Where are the electrons of Hg⁵¹⁺?

Hg⁵¹⁺ (copper-like mercury) has 29 electrons and a fixed nucleus, with H = Σᵢ(−½∇ᵢ² − 80/rᵢ) + W (continuum, nonrelativistic, atomic units), where W sums 1/rᵢⱼ over 406 pairs. Let n count the electrons within R of the nucleus. Bound ⟨n⟩ in an exact ground state, of energy E, for R = 0.025, 0.09, 0.14 and 0.34 bohr.

Bounds are rounded outwards (lower ones down, upper ones up). The gap and percentages come from the printed numbers.

The Hartree–Fock determinant [Ar] 3d¹⁰ 4s ²S gives E ≤ −16474. So for any number t, a lower bound L on H + tn gives, in the ground state, t⟨n⟩ ≥ L − E ≥ L + 16474. Smearing the 29 electrons to Gaussians of width s lowers their repulsion, and their difference from a screening charge (charges q shaped like exp(−r²/a²)) has a positive Coulomb energy. Dropping that square gives Onsager's inequality W ≥ Σᵢu(rᵢ) − D, with u(r) = maxₛ[Σq erf(r/√(a² + s²))/r − 1/(√(2π)s)] and D = ΣΣqq′/√(π(a² + a′²)). That leaves independent electrons, whose lowest levels we add up. At t = 0, (q, a) = (1.6, 0.018), (4.6, 0.048), (11.2, 0.11), (11.5, 0.2) gives D ≤ 2809.48 (the unrounded sum of self-energies near 56.7, 176, 455, 264 and cross terms near 162, 181, 103, 484, 290, 637). At a few radii, with one term for each Gaussian and the smeared electron's self-energy last, adding the terms as rounded:

r | best s | u(r) | screened charge 80 − ru
0.01 | 0.013 | 76 + 103 + 114 + 65 − 31 = 327 | 76.7
0.02 | 0.015 | 62 + 98 + 113 + 64 − 27 = 310 | 73.8
0.05 | 0.025 | 31.3 + 74.4 + 105.1 + 63.1 − 16.0 = 257.9 | 67.1
0.1 | 0.039 | 16.0 + 45.0 + 86.7 + 58.9 − 10.2 = 196.4 | 60.4
0.2 | 0.070 | 8.0 + 23.0 + 54.3 + 47.0 − 5.7 = 126.6 | 54.7
0.5 | 0.21 | 3.20 + 9.19 + 22.34 + 22.66 − 1.90 = 55.49 | 52.3
1 | 0.46 | 1.60 + 4.59 + 11.17 + 11.44 − 0.87 = 27.93 | 52.1

Lower bounds on the filled levels of −½∇² − 80/r + u are 1s² −2888.51, 2s² −573.71, 2p⁶ −558.01, 3s² −209.23, 3p⁶ −201.85, 3d¹⁰ −188.00, 4s −106.32, so E ≥ −13888.38 − 2809.48 ≥ −16698. That gap, 224 or 1.4% of the upper bound's size, gets divided by t, so t can't be small, while a large t distorts the atom.

The term tn is a barrier of radius R for t > 0, which bounds the count from below, and a well for t < 0, which bounds it from above. The screening is refitted each time. The table has the best t tried from a round series, and, if that gives information, a smaller and a larger one.

R | t | L | count
0.025 | 500 | −15748 | ≥ 1.4
0.025 | 1000 | −14869 | ≥ 1.6
0.025 | 2000 | −13352 | ≥ 1.5
0.025 | −500 | −17727 | ≤ 2.6
0.025 | −1000 | −18841 | ≤ 2.4
0.025 | −2000 | −21413 | ≤ 2.5
0.09 | 100 | −15725 | ≥ 7.4
0.09 | 200 | −14823 | ≥ 8.2
0.09 | 500 | −12651 | ≥ 7.6
0.09 | −100 | −17751 | ≤ 12.8
0.09 | −200 | −18898 | ≤ 12.2
0.09 | −500 | −23040 | ≤ 13.2
0.14 | 70 | −15660 | ≥ 11.6
0.14 | 150 | −14616 | ≥ 12.3
0.14 | 300 | −12902 | ≥ 11.9
0.14 | −70 | −17879 | ≤ 20.1
0.14 | −150 | −19394 | ≤ 19.5
0.14 | −300 | −22610 | ≤ 20.5
0.34 | 50 | −15307 | ≥ 23.3
0.34 | 100 | −13958 | ≥ 25.1
0.34 | 200 | −12168 | ≥ 21.5
0.34 | −1000 | −45601 | ≤ 29.2 (no information)

For the barrier of height 200 and radius 0.09, (q, a) = (1.5, 0.018), (4, 0.048), (9.9, 0.12), (13.4, 0.2) gives D ≤ 2531.55 and, per electron, the lower bounds 1s² −2715.55, 2s² −467.06, 2p⁶ −427.01, 3s² −191.97, 3p⁶ −185.06, 3d¹⁰ −176.83, 4s −100.92, so H + tn ≥ −12290.80 − 2531.55 ≥ −14823. Hence ⟨n⟩ ≥ (−14823 + 16474)/200 ≥ 8.2.

For the well of depth 200 and radius 0.09, (q, a) = (1.4, 0.017), (5.3, 0.047), (11.2, 0.097), (10.9, 0.18) gives D ≤ 3151.60 and, per electron, the lower bounds 1s² −3060.69, 2p⁶ −706.33, 2s² −701.88, 3s² −220.66, 3d¹⁰ −215.52, 3p⁶ −212.65, 4s −110.13, so H + tn ≥ −15745.67 − 3151.60 ≥ −18898. Hence ⟨n⟩ ≤ (−18898 + 16474)/(−200) ≤ 12.2.

Taking the best rows, and that the count lies between 0 and 29:

R | subshells with ⟨r⟩ < R | determinant's count | certified count | enclosed charge 80 − ⟨n⟩
0.025 | 1s | 2.0 | 1.6 to 2.4 | 77.6 to 78.4
0.09 | 1s 2s 2p | 10.0 | 8.2 to 12.2 | 67.8 to 71.8
0.14 | 1s 2s 2p | 15.6 | 12.3 to 19.5 | 60.5 to 67.7
0.34 | 1s 2s 2p 3s 3p 3d | 28.0 | 25.1 to 29.0 | 51.0 to 54.9

The intervals span 40%, 40%, 46% and 14% of the determinant's counts. On average at most 3.9 electrons lie beyond 0.34 bohr.